Weighted clusters for the spin-1/2 ring-exchange model on the rhombus-decorated face-centred cubic lattice, K = 1

Spins 1/2 sit on the infinite face-centred cubic lattice with every bond replaced by two paths of two bonds. Its 3D cell has 13 sites (A, B1 to B12), and B1(0,−1,−1) is B1 shifted by (0,−1,−1) cells. Each cell's 24 bonds are equivalent, with J = 1: A–B1, A–B1(0,−1,−1), A–B2, A–B2(0,1,1), A–B3, A–B3(−1,0,−1), A–B4, A–B4(1,−1,0), A–B5, A–B5(0,0,1), A–B6, A–B6(−1,1,0), A–B7, A–B7(1,0,0), A–B8, A–B8(0,1,0), A–B9, A–B9(0,1,0), A–B10, A–B10(0,0,−1), A–B11, A–B11(1,0,1), A–B12, A–B12(−1,0,0).
H = Σ J Sᵢ·Sⱼ + K Σ R counts each bond once, with K = 1 and ħ = 1. Each cell has a term R on the rings A–B1–A(0,1,1)–B2(0,1,1), A–B3–A(1,0,1)–B11(1,0,1), A–B4(1,−1,0)–A(1,−1,0)–B6, A–B5(0,0,1)–A(0,0,1)–B10, A–B7(1,0,0)–A(1,0,0)–B12 and A–B8(0,1,0)–A(0,1,0)–B9(0,1,0). It is the cyclic permutation of the four spins plus its inverse. Bound the ground-state energy per site, e.

Bounds are rounded outwards (lower ones down, upper ones up). Gaps and percentages come from the printed numbers.

Let c be the mean of ⟨S·S⟩ over the bonds and r that of ⟨R⟩ over the rings. Then e = (24/13)c + (6/13)r. One bond has S·S = −3/4, 1/4 at total spin 0, 1, with levels −0.75, 0.25. R lies between −2 and 2. Term by term, e ≥ −(24/13) × 0.75 − (6/13) × 2 > −2.3077.

Any state bounds e from above. These repeat a unit along the given cell vectors, perhaps with commuting or disjoint gates on top, so that interval arithmetic can evaluate them on the infinite lattice.
optimized unit | repeated by | e ≤
13 unentangled spins | (1,0,0) (0,1,0) (0,0,1) | −0.4615
one 16-site and ten 1-site clusters | (1,0,0) (1,−1,1) (0,1,1) | −0.4797
one 13-site cluster joined by one 4-site gate | (1,0,0) (0,1,0) (0,0,1) | −0.4949

For Anderson's cluster bound, spread one cell's total couplings, 24 for c and 6 for r, over the matching terms in a cluster, to make an operator W. Averaged over its symmetry copies, ⟨W⟩ = 13e in the ground state, so e ≥ λ/13 for its lowest eigenvalue λ. The weights can be tuned, and other terms added with weights that cancel over equivalent places, since neither changes that average. These are six of 46 clusters tried with tuned weights, each the best trade-off of bound and simplicity in its size range, except IV, picked as a weaker contrast:
I, a square: A, B8, A(0,−1,0), B9
II, a hexagon with two of its 63 neighbours: A, B5, A(0,0,−1), B11(1,0,0), A(1,0,0), B12, B7(1,0,0), B10(0,0,−1)
III, a hexagon with five of its 63 neighbours: A, B5, A(0,0,−1), B11(1,0,0), A(1,0,0), B12, B3(0,0,−1), B8(0,1,0), B9(0,1,0), B7(1,0,0), B10(0,0,−1)
IV, an octagon with four of its 84 neighbours: A, B1, A(0,1,1), B7(0,1,1), A(−1,1,1), B1(−1,0,0), A(−1,0,0), B7, B12(−1,0,0), B2(0,1,1), B2(−1,1,1), B12(−1,1,1)
V, a hexagon with seven of its 63 neighbours: A, B5, A(0,0,−1), B11(1,0,0), A(1,0,0), B12, B3(0,0,−1), B8(0,1,0), B9(0,1,0), B7(1,0,0), B10(0,0,−1), B2, B6
VI, a hexagon with nine of its 63 neighbours and one further site: A, B5, A(0,0,−1), B3(0,0,−1), A(1,0,0), B12, B2(0,1,0), B6(0,1,0), B8(0,1,0), A(0,1,0), B7(1,0,0), B10(0,0,−1), B11(1,0,0), B1(0,0,−1), B4(1,0,0), B9(0,1,0)

The table has certified lower bounds on e, with the number of free weights in brackets. The gap is from a row's best bound to the best trial state's energy, relative to 0.6103, that state's depth below the infinite-temperature energy 3/26.
cluster | sites | bonds | equal weights | tuned weights | added pair terms | added four-site terms | gap | seconds
I | 4 | 4 | −1.3847 | none free | none free | none free | 146% | <0.1
II | 8 | 10 | −1.2096 | −1.1289 (4) | −1.1210 (10) | −1.0744 (79) | 95% | 0.5
III | 11 | 14 | −1.0321 | −1.0049 (4) | −0.9844 (13) | −0.9216 (147) | 70% | 15
IV | 12 | 16 | −1.0834 | none free | none free | none free | 96% | 0.2
V | 13 | 16 | −1.0079 | −0.9743 (9) | −0.9391 (32) | not run | 73% | 4
VI | 16 | 24 | −0.8514 | none free | none free | not run | 58% | 4
The 11 sites of III beat the 12 of IV by 0.1618.

Number the sites of VI from 1 to 16. Equal weights put 1 for c on 1–2, 1–6, 1–9, 1–11, 1–12, 1–16, 2–3, 3–4, 3–7, 3–12, 3–13, 3–14, 4–5, 5–6, 5–8, 5–11, 5–13, 5–15, 7–10, 8–10, 9–10, 10–14, 10–15, 10–16; 1 for r on 1–9–10–16, 1–11–5–6, 3–2–1–12, 3–4–5–13, 3–14–10–7, 10–15–5–8. For total Sᶻ = 1, 2, 3, 4, 5, W's lowest levels are −11.0682, −11.0682, −11.0682, −10.8144, −9.9830, and no other sector goes below the least of them. Interval Cholesky factorization proves W ≥ −11.0682, so e ≥ −0.8514.

So −0.8514 ≤ e ≤ −0.4949, which is 0.0334 to 0.3899 below the unentangled state's −0.4615.
uncertified mean | optimum of cluster VI | best trial state | difference × coefficient in e
c | −0.2236 | −0.2550 | −0.0580
r | −0.9502 | −0.0522 | 0.4145
The last column adds up to 0.3565, which is cluster VI's gap.

Retuning cluster V, without added terms, at other values of K gives these bounds, beside its uncertified means:
K | e ≥ | c | r
0.25 | −0.5993 | −0.29 | −0.50
0.5 | −0.6941 | −0.24 | −1.10
0.75 | −0.8287 | −0.22 | −1.24
1.25 | −1.1236 | −0.20 | −1.31
1.5 | −1.2751 | −0.20 | −1.32
2 | −1.5798 | −0.19 | −1.33
Used as a trial state at another K, the original ground state has energy e + ((6/13)r)(K − 1), which can't be below that row's bound. Since e ≤ −0.4949, K = 0.25 gives r ≤ (−0.5993 + 0.4949)/(−9/26) ≤ 0.302.